Proving Temple's hypothesis for ¹Σg⁺, ³Σu⁺ and ¹Σu⁺ in Li₄¹⁰⁺ (line with spacings R, 3R/2 and R, R = 0.8 bohr)

Two electrons move in the continuum around fixed nuclei: Li(1), Li(2), Li(3) and Li(4) lie on a line in that order, with spacings R, 3R/2 and R, where R = 0.8. In atomic units Ĥ = h₁ + h₂ + 1/r₁₂, with h = −∇²/2 − 3/r_Li(1) − 3/r_Li(2) − 3/r_Li(3) − 3/r_Li(4). Energies omit the nuclear repulsion, 2·9/0.8 + 9/1.2 + 2·9/2 + 9/2.8 ≈ 42.214. The point group is D∞h, of whose rotations about the z axis only multiples of 45° are used to sort the states. In each of the sectors ¹Σg⁺ (totally symmetric), ³Σu⁺ (transforming like z) and ¹Σu⁺, the levels are E₀ ≤ E₁ ≤ …, with each multiplet counted once. How much repulsion must a bound on E₁ keep for Temple's inequality to bound E₀?

Bounds are rounded outwards (lower ones and ρ down, upper ones up). Gaps and widths come from the printed numbers, and the gaps are rounded up.

For a normalized ψ of K symmetrized correlated Gaussians, λ = ⟨Ĥ⟩ is an upper bound and r = (Ĥ − λ)ψ is the residual. If λ < ρ ≤ E₁, then (Ĥ − E₀)(Ĥ − ρ) ≥ 0, which gives Temple's E₀ ≥ λ − ‖r‖²/(ρ − λ). Even with half its kinetic energy, h is certified to stay above −21. So with T the electrons' kinetic energy and any s > 0, Ĥ + c ≥ (T + s)/2 for c = 42 + s/2. Dividing the product by Ĥ + c discounts the residual's short wavelengths, and gives the weighted bound E₀ ≥ λ − μ(ρ + c)/(ρ − λ) for a certified μ ≥ 2⟨r|(T + s)⁻¹|r⟩. Both norms are rounded up far enough to cover the rounding of λ.

The states of h below −3.72 are counted by the eigenvalues above 1 of its Birman–Schwinger kernel. Expanding that in 2024 Sturmians, with a bound on the rest, shows that eigenvalue number 24 is at most 0.984, so there are only 23: 5×σg + 4×σu + 3×πu + 2×πg + δg + δu. Gaussian orbitals |i⟩ approximate those, and πg + σg more allow for correlation. Bounds on their residuals prove h ≥ Σ eᵢ|i⟩⟨i| − 3.72(1 − P), where P projects on all 26. These are the main ones used below, with their radius about the centre of charge, their mean inverse distance from each kind of centre (which shows where they sit) and their e:

orbital | √⟨r²⟩ | ⟨1/r_Li(1)⟩ | ⟨1/r_Li(2)⟩ | e
1σg | 0.908 | 1.05 | 1.82 | −12.776
1σu | 1.05 | 1.24 | 1.70 | −12.252
2σg | 1.28 | 1.55 | 1.13 | −9.838
2σu | 1.31 | 1.51 | 1.39 | −8.956
3σg | 1.4 | 0.65 | 1.04 | −6.177
4σg | 1.5 | 0.84 | 0.96 | −5.066

Without repulsion a configuration has its bare energy, the sum of its e. A state with an electron outside P is only known to lie above −12.776 − 3.72 = −16.496, a ceiling on every bound from these orbitals. Bazley's projection restores part of the repulsion: by Cauchy–Schwarz, 1/r₁₂ is at least the operator that is (Q r₁₂ Q)⁻¹ on a set Q of configurations and 0 elsewhere, so that replacement lowers every level. A bound is set either by an eigenvalue of the matrix inside Q or by something left outside. Q starts from the lowest two configurations. Each later step adds the lowest one outside if that holds the bound down, and otherwise the one that gains most at that step. The first few give a certificate: with their bare energies D on a diagonal and a rounded matrix M ≥ Q r₁₂ Q, completing squares in D + M⁻¹ − x leaves as many negative ones as there are eigenvalues below x. That is done with the exact M⁻¹ and shown rounded, without terms under 0.0005, and rounding M and x can leave it a little below the table's row for the same configurations. The conclusions use each table's last row, and not these short certificates. Each table also shows how far below λ the two bounds on E₀ fall with that ρ, rounded up.

¹Σg⁺ has 6·7/2 (σg⊗σg) + 4·5/2 (σu⊗σu) + 3·4/2 (πu⊗πu) + 3·4/2 (πg⊗πg) + 1·2/2 (δg⊗δg) + 1·2/2 (δu⊗δu) = 45 configurations. With K = 256 (53 s), λ = −24.555585, ‖r‖² = 0.763, s = 10, c = 47 and μ = 1.28×10⁻⁵.

added to Q | its bare energy | ρ set by | ρ | ρ − λ | Temple gap | weighted gap
nothing |  | (1σu)² | −24.504 | 0.051585 | 14.8 | 0.005583
(1σg)² | −12.776 − 12.776 = −25.552 | (1σu)² | −24.504 | 0.051585 | 14.8 | 0.005583
(1σu)² | −12.252 − 12.252 = −24.504 | Q's matrix | −23.438 | 1.117585 | 0.683 | 0.000270
1σu 2σu | −12.252 − 8.956 = −21.208 | Q's matrix | −23.404 | 1.151585 | 0.663 | 0.000263
1σg 3σg | −12.776 − 6.177 = −18.953 | Q's matrix | −23.382 | 1.173585 | 0.651 | 0.000258
(2σg)² | −9.838 − 9.838 = −19.676 | Q's matrix | −23.363 | 1.192585 | 0.640 | 0.000254
(2σu)² | −8.956 − 8.956 = −17.912 | Q's matrix | −23.334 | 1.221585 | 0.625 | 0.000248
all 45 |  | Q's matrix | −23.266 | 1.289585 | 0.592 | 0.000236

Dropping the repulsion already gives ρ > λ. For the first three, with x = −23.407:

rows of M | rows of M⁻¹, to four decimals | diagonal of D + M⁻¹ − x
1.135  −0.483  0.052 | 1.0502  0.4020  0.0429 | −1.0948
−0.483  1.292  −0.283 | 0.4020  0.9643  0.1827 | −0.1327
0.052  −0.283  1.379 | 0.0429  0.1827  0.7610 | 2.9600

The quadratic form is about 2.960(v₃ + 0.014v₁ + 0.062v₂)² − 1.095(v₁ − 0.365v₂)² + 0.0016v₂². Outside Q nothing is below 1σg 2σg at −22.614, so E₁ ≥ −23.407, against the table's −23.404.

³Σu⁺ has 6·4 (σg⊗σu) + 3·3 (πu⊗πg) + 1·1 (δg⊗δu) = 34 configurations. With K = 256 (50 s), λ = −24.3804790, ‖r‖² = 0.543, s = 10, c = 47 and μ = 5.86×10⁻⁶.

added to Q | its bare energy | ρ set by | ρ | ρ − λ | Temple gap | weighted gap
nothing |  | 1σu 2σg | −22.090 | 2.2904790 | 0.238 | 0.0000638
1σg 1σu | −12.776 − 12.252 = −25.028 | 1σu 2σg | −22.090 | 2.2904790 | 0.238 | 0.0000638
1σu 2σg | −12.252 − 9.838 = −22.090 | 1σg 2σu | −21.732 | 2.6484790 | 0.206 | 0.0000560
1σg 2σu | −12.776 − 8.956 = −21.732 | Q's matrix | −21.455 | 2.9254790 | 0.186 | 0.0000512
2σg 2σu | −9.838 − 8.956 = −18.794 | Q's matrix | −21.414 | 2.9664790 | 0.184 | 0.0000506
1σu 4σg | −12.252 − 5.066 = −17.318 | Q's matrix | −21.404 | 2.9764790 | 0.183 | 0.0000504
2σu 4σg | −8.956 − 5.066 = −14.022 | Q's matrix | −21.395 | 2.9854790 | 0.182 | 0.0000503
all 34 |  | Q's matrix | −21.384 | 2.9964790 | 0.182 | 0.0000501

Dropping the repulsion already gives ρ > λ. For the first three, with x = −21.455:

rows of M | rows of M⁻¹, to four decimals | diagonal of D + M⁻¹ − x
1.705  −0.429  0.271 | 0.6348  0.1459  −0.0726 | −2.9382
−0.429  1.638  −0.459 | 0.1459  0.7036  0.1959 | 0.0686
0.271  −0.459  1.447 | −0.0726  0.1959  0.7668 | 0.4898

The quadratic form is about −2.938(v₁ − 0.050v₂ + 0.025v₃)² + 0.492(v₃ + 0.391v₂)² + 0.0007v₂². Outside Q nothing is below 2σg 2σu at −18.794, so E₁ ≥ −21.455.

¹Σu⁺ has 6·4 (σg⊗σu) + 3·3 (πu⊗πg) + 1·1 (δg⊗δu) = 34 configurations. With K = 256 (54 s), λ = −23.333450, ‖r‖² = 0.645, s = 10, c = 47 and μ = 1.40×10⁻⁵.

added to Q | its bare energy | ρ set by | ρ | ρ − λ | Temple gap | weighted gap
nothing |  | 1σu 2σg | −22.090 | 1.243450 | 0.519 | 0.000281
1σg 1σu | −12.776 − 12.252 = −25.028 | 1σu 2σg | −22.090 | 1.243450 | 0.519 | 0.000281
1σu 2σg | −12.252 − 9.838 = −22.090 | 1σg 2σu | −21.732 | 1.601450 | 0.403 | 0.000221
1σg 2σu | −12.776 − 8.956 = −21.732 | Q's matrix | −21.392 | 1.941450 | 0.333 | 0.000185
1σu 4σg | −12.252 − 5.066 = −17.318 | Q's matrix | −21.375 | 1.958450 | 0.330 | 0.000184
2σg 2σu | −9.838 − 8.956 = −18.794 | Q's matrix | −21.362 | 1.971450 | 0.328 | 0.000183
1σu 3σg | −12.252 − 6.177 = −18.429 | Q's matrix | −21.354 | 1.979450 | 0.326 | 0.000182
all 34 |  | Q's matrix | −21.343 | 1.990450 | 0.325 | 0.000181

Dropping the repulsion already gives ρ > λ. For the first three, with x = −21.393:

rows of M | rows of M⁻¹, to four decimals | diagonal of D + M⁻¹ − x
0.739  −0.101  0.197 | 1.4077  0.0186  −0.1948 | −2.2273
−0.101  1.262  −0.609 | 0.0186  1.0100  0.4479 | 0.3130
0.197  −0.609  1.365 | −0.1948  0.4479  0.9606 | 0.6216

The quadratic form is about −2.227(v₁ − 0.008v₂ + 0.087v₃)² + 0.639(v₃ + 0.699v₂)² + 0.0013v₂². Outside Q nothing is below 2σg 2σu at −18.794, so E₁ ≥ −21.393, against the table's −21.392.

Below, E₀ is enclosed by λ and the smallest gap. Separate Ritz calculations bound E₁ from above. The width of E₀'s enclosure is given relative to the ionization energy (the ion's ground energy, from a separate trial function, less this level's upper bound: −12.773 + 24.555 = 11.782 for ¹Σg⁺, −12.773 + 24.380 = 11.607 for ³Σu⁺, −12.773 + 23.333 = 10.560 for ¹Σu⁺).

sector | leading configurations of E₀ → E₁ (uncertified) | E₀ | width | E₁ | E₁ − E₀
¹Σg⁺ | (1σg)² (82%) → (1σu)² (80%) | [−24.555821, −24.555585] | 0.0020% | [−23.266, −23.090] | [1.289, 1.466]
³Σu⁺ | 1σg 1σu (over 99%) → 1σu 2σg (83%) | [−24.3805291, −24.3804790] | 0.00043% | [−21.384, −21.357] | [2.996, 3.024]
¹Σu⁺ | 1σg 1σu (97%) → 1σu 2σg (64%) | [−23.333631, −23.333450] | 0.0017% | [−21.343, −21.297] | [1.990, 2.037]

The lowest triplet is ³Σu⁺, as the same methods give ³Σg⁺ ≥ −21.874, ³Πu ≥ −19.248, ³Πg ≥ −18.779 and at least −17.013 in every other sector.